Ising model on the honeycomb bilayer, with J₁, J₁′, J₃ and h

The infinite honeycomb bilayer consists of the integer points (x, y, z) with z = 0 or 1 and x − y not divisible by 3, with metric R² = x² + xy + y² + z². Each site has a spin σ = ±1, and H = Σ J σᵢσⱼ − Σ h σᵢ, counting each pair once, with couplings labelled by symmetry class.

class | R² | example | pairs per site
1 | 1 | (1,0,0) to (0,1,0), Δz = 0 | 3/2
1′ | 1 | (1,0,0) to (1,0,1), Δz = ±1 | 1/2
3 | 3 | (2,0,0) to (0,1,0) | 3

Bound the ground-state energy per site, E₀, for (J₁, J₁′, J₃, h) = (3, −1, 1, 10), (4, 3, 2, 13), (4, 2, 1, 5) and (6, −6, 2, 13).

With spatial averages M = ⟨σ⟩ and C = ⟨σᵢσⱼ⟩, the energy per site is E = (3/2)J₁C₁ + (1/2)J₁′C₁′ + 3J₃C₃ − hM. An inequality that holds in every state of a small cluster can be averaged over all the cluster's symmetry images. That makes it a linear constraint on these moments in any configuration, periodic or not. Below, a, b, c, … are the values on a cluster's sites, in order, and brackets give the classes of their pairs. Each step adds a constraint that the last optimum violates, and minimizes E again. The steps were picked from a wider search, with the final certificate known.

For (3, −1, 1, 10), E = −10M + (9/2)C₁ − (1/2)C₁′ + 3C₃. Term by term, E ≥ −18 at the moments (M, C₁, C₁′, C₃) = (1, −1, 1, −1).
On the pair a (1,0,0), b (0,1,0) [in class 1], L₁ = ⟨(1−a)(1−b)⟩ = 1 − 2M + C₁ ≥ 0. It was −2 at the last optimum; now linear programming gives E ≥ −9 at (1, 1, 1, −1).
On (2,0,0), (0,1,0) [in class 3], L₂ = ⟨(1−a)(1−b)⟩ = 1 − 2M + C₃ ≥ 0. It was −2; now E ≥ −8 at (0, −1, 1, −1).
On the triangle a (1,0,0), b (2,0,0), c (0,1,0) [ab, ac in class 1; bc in 3], ⟨(a+b+c)²⟩ = 3 + 4C₁ + 2C₃ ≥ 1, as the sum is odd, so L₃ = 1 + 2C₁ + C₃ ≥ 0. It was −2; now E ≥ −19/3 at (1/3, −1/3, 1, −1/3).
On the centred triangle a (1,−1,0), b (1,0,0), c (2,0,0), d (0,1,0) [ab, bc, bd in 1; ac, ad, cd in 3], ⟨(a+b+c+d−1)²⟩ = 5 − 8M + 6C₁ + 6C₃ ≥ 1, so L₄ = 2 − 4M + 3C₁ + 3C₃ ≥ 0. It was −4/3; now E ≥ −11/2 at (1/2, 0, 1, 0).
The certificate is E + 11/2 = (21/8)L₁ + (9/8)L₂ + (5/8)L₄ + (1/2)(1 − C₁′), in which no term is negative. From above, a search of periodic cells suggests σ = −1 only at (0,1,0), (2,1,0), (0,1,1), (2,1,1), with periods (2,2,0), (−2,4,0) (16-site cell). Per cell 12 of 24, 0 of 8 and 24 of 48 pairs are antiparallel, which matches the optimum, so E₀ = −11/2.
Relative to the ordering energy (a uniformly random configuration’s energy minus this one’s), 11/2, the gap went 227%, 64%, 45%, 15%, 0, and dropping one constraint reopens it to 64% (L₁), 27% (L₂) or 15% (L₄). The simpler choice of σ = −1 only where x − y ≡ 1, 5 mod 9 (12-site cell) has moments (1/3, −1/3, 1, 1/9), so the certificate's nonzero term is L₂ = 4/9, and it lies (9/8)·(4/9) = 1/2 above the lower bound.

For (4, 3, 2, 13), E = −13M + 6C₁ + (3/2)C₁′ + 6C₃. With L₁ to L₄, E ≥ −8 at (1/2, 0, −1, 0).
On (1,0,0), (1,0,1) [in class 1′], L₅ = ⟨(1−a)(1−b)⟩ = 1 − 2M + C₁′ ≥ 0. It was −1; now E ≥ −13/2 at (1/2, 0, 0, 0).
The certificate is E + 13/2 = (3/4)L₁ + (3/4)L₂ + (7/4)L₄ + (3/2)L₅. Take σ = −1 only at (0,1,0), (2,1,0), (1,0,1), (1,2,1), with periods (2,2,0), (−2,4,0) (16-site cell). Per cell 12 of 24, 4 of 8 and 24 of 48 pairs are antiparallel, which matches the optimum, so E₀ = −13/2.
Relative to the ordering energy, 13/2, the gap went 23%, 0, and dropping one constraint reopens it to 15% (L₁), 15% (L₂), 36% (L₄) or 23% (L₅). For general couplings the multipliers are (3J₁ − 3J₁′ − 18J₃ + 3h)/8 on L₁, (6J₃ + 3h − 9J₁ − 3J₁′)/8 on L₂, (3J₁ + J₁′ + 6J₃ − h)/8 on L₄ and J₁′/2 on L₅. Varying h alone, the proof holds for 11 ≤ h ≤ 27. Below 11 the structure is beaten by σ = −1 only where x + y + z ≡ 0 mod 2 (8-site cell), with moments (0, −1/3, −1, −1/3). Above 27 it is beaten by σ = +1 everywhere, with moments (1, 1, 1, 1).

For (4, 2, 1, 5), E = −5M + 6C₁ + C₁′ + 3C₃. With L₁ to L₅, E ≥ −23/5 at (1/5, −3/5, −3/5, 1/5).
On a (1,−1,0), b (1,0,0), c (2,0,0), d (0,1,0), e (1,−1,1), f (1,0,1), g (2,0,1), k (0,1,1), add these lines, whose means follow the arrows:
  −(a + b + c + d + e + f + g + k) → −8M
  2(ab + bc + bd + ef + fg + fk) → 12C₁
  ae + cg + dk − bf → 2C₁′
  ac + ad + cd + eg + ek + gk → 6C₃
Over 2⁸ states the least sum is −8, so L₆ = 4 − 4M + 6C₁ + C₁′ + 3C₃ ≥ 0. It was −2/5; now E ≥ −17/4 at (1/4, −1/2, −1/2, 1/6).
The certificate is E + 17/4 = (3/8)L₁ + (1/8)L₄ + (1/8)L₅ + (7/8)L₆. Take σ = −1 only where 2x − 5y + 6z ≡ 1, 2, 5, 13, 16, 17 mod 24 (32-site cell). Per cell 36 of 48, 12 of 16 and 40 of 96 pairs are antiparallel, which matches the optimum, so E₀ = −17/4.
Relative to the ordering energy, 17/4, the gap went 8.2%, 0, and dropping one constraint reopens it to 9.8% (L₁), 2.9% (L₄), 2.0% (L₅) or 8.2% (L₆). As C₁′ = −1/2 − (3/4)L₁ − (1/4)L₄ + (3/4)L₅ + (1/4)L₆, any configuration within ε of E₀ has −1/2 − 2ε ≤ C₁′ ≤ −1/2 + 6ε.

For (6, −6, 2, 13), E = −13M + 9C₁ − 3C₁′ + 6C₃. With L₁ to L₆, E ≥ −49/5 at (1/5, −3/5, 1, 1/5).
On a (2,−2,0), b (0,−1,0), c (1,−1,0), d (3,−1,0), e (1,0,0), f (2,0,0), g (−1,1,0), k (0,1,0), l (2,1,0), m (0,2,0), add:
  −(a + b + d + g + l + m) − 3(c + f + k) − 5e → −20M
  3(ce + ef + ek) + 2(ac + bc + df + fl + gk + km) → 21C₁
  ab + ae + be + cf + ck + de + dl + eg + el + em + fk + gm − (ad + bg + lm) → 9C₃
Over 2¹⁰ states the least sum is −14, so L₇ = 14 − 20M + 21C₁ + 9C₃ ≥ 0. It was −4/5; now E ≥ −39/4 at (1/4, −1/2, 1, 1/6).
The certificate is E + 39/4 = (9/4)L₁ + (29/16)L₄ + (1/16)L₇ + 3(1 − C₁′). Take σ = −1 only where 2x − 5y ≡ 1, 2, 5, 13, 16, 17 mod 24 (32-site cell). Per cell 36 of 48, 0 of 16 and 40 of 96 pairs are antiparallel, which matches the optimum, so E₀ = −39/4.
Relative to the ordering energy, 39/4, the gap went 0.51%, 0, and dropping one constraint reopens it to 16% (L₁), 15% (L₄) or 0.51% (L₇). For general couplings the multipliers are (3h − 3J₁ − 6J₃)/4 on L₁, (22J₃ + 3h − 9J₁)/16 on L₄, (3J₁ − 2J₃ − h)/16 on L₇ and −J₁′/2 on (1 − C₁′). Varying h alone, the proof holds for 10 ≤ h ≤ 14. Above 14 the structure is beaten by σ = −1 only at (0,1,0), (2,1,0), (0,1,1), (2,1,1), with periods (2,2,0), (−2,4,0) (16-site cell), with moments (1/2, 0, 1, 0).

The searches whose results were kept took 0.9 s.